Two electrons in an elliptic quantum dot

Two electrons in a trap with frequencies 1 and 2 have the relative Hamiltonian H = p² + ¼[x² + 4y²] + λ/r on ℝ², in oscillator units, with λ = 9. E₁ ≤ E₂ ≤ … are its singlet levels that are even in x and even in y.

Bounds, including ρ, are rounded outwards (lower ones down, upper ones up). Gaps come from the printed numbers.

At λ = 0, the levels (i + ½) + 2(j + ½), with i even and j even, begin with 1.5 at (0, 0), 3.5 at (2, 0), 5.5 at (0, 2), 5.5 at (4, 0), 7.5 at (2, 2), 7.5 at (6, 0), 9.5 at (0, 4), 9.5 at (4, 2), 9.5 at (8, 0) and 11.5 at (2, 4). The tangent 9/r ≥ 13.5/2.64 − 4.5r²/2.64³ takes 0.97827 off each squared trap frequency, leaving modes 0.1474 and 1.7383. So E₁ ≥ 6.056 from 5.1136 + 0.5 × 0.1474 + 0.5 × 1.7383 and E₂ ≥ 6.351 from 5.1136 + 2.5 × 0.1474 + 0.5 × 1.7383.

Trial functions are rᵏ cos lθ exp(−0.35r²), with θ the angle from the x axis and |l| ≤ k ≤ D, where the two lowest powers of l = 0 enter only as 1 + λr to keep ⟨H²⟩ finite. H sends rᵏ to (l² − k²)rᵏ⁻² + λrᵏ⁻¹ + (1.4k + 1.4)rᵏ + (0.51 − 0.75 cos²θ)rᵏ⁺², and between l = 0, 2 and 4, cos²θ has diagonal 1/2, 1/2, 1/2 and couplings √(1/8) and 1/4.

Levels rise with λ, and if Eₙ₊₁ ≥ ρ, a state with mean η < ρ and variance σ² proves Eₙ ≥ η − σ²/(ρ − η). So start from E₁₀ ≥ 11.5, and raise λ while the Ritz value of E₉ (D = 28) stays under that.
λ | Ritz values just below η | η − σ²/(ρ − η) | from here on
2.75 | 8.60, 9.21, 10.46, 10.74 | 11.4143 − (2.0×10⁻⁹)/(11.5 − 11.4143) | E₉ ≥ 11.414
4 | 8.34, 9.09, 9.90, 10.88 | 11.2970 − (2.1×10⁻⁹)/(11.414 − 11.2970) | E₈ ≥ 11.296
5 | 7.95, 8.83, 9.47, 10.42 | 11.2187 − (4.1×10⁻¹⁰)/(11.296 − 11.2187) | E₇ ≥ 11.218
6.5 | 7.46, 8.66, 9.49, 10.05 | 11.1240 − (7.4×10⁻¹⁰)/(11.218 − 11.1240) | E₆ ≥ 11.123
9 | 6.88, 8.53, 9.80, 10.49 | 11.0023 − (1.2×10⁻¹⁰)/(11.123 − 11.0023) | E₅ ≥ 11.002
9 | 6.88, 8.53, 9.80 | 10.4893 − (5.5×10⁻¹¹)/(11.002 − 10.4893) | E₄ ≥ 10.489

At λ = 9, take ρ = 10.489. On the lowest three Ritz vectors, each negative eigenvalue μ of H − ρ against (H − ρ)² gives one of Lehmann's lower bounds ρ + 1/μ, from E₃ down. E₁'s gap is relative to its Coulomb shift 5.38.
D | functions | E₃ | E₂ | E₁ | σ² for E₁ | gap | time
4 | 8 | [8.77, 10.40] | [6.90, 9.25] | [−14.34, 7.01] | 0.58 | 397% | 10 ms
6 | 15 | [9.11, 9.99] | [7.67, 8.69] | [6.828, 6.898] | 0.10 | 1.3% | 10 ms
8 | 24 | [9.39, 9.85] | [8.40, 8.56] | [6.8799, 6.8840] | 0.012 | 0.076% | 10 ms
12 | 48 | [9.781, 9.799] | [8.5243, 8.5259] | [6.882747, 6.882768] | 7.2×10⁻⁵ | 0.00039% | 30 ms
16 | 80 | [9.79748, 9.79765] | [8.5256365, 8.5256456] | [6.882762306, 6.882762380] | 2.6×10⁻⁷ | 1.4×10⁻⁶% | 50 ms
Neither 3.5 nor 6.351 could have served as Temple's ρ for E₁. E₁'s trial state has weights 0.4927, 0.4295, 0.0701, 0.0071, 0.0006 in l = 0, 2, 4, 6, 8, and under 0.0001 in each other l.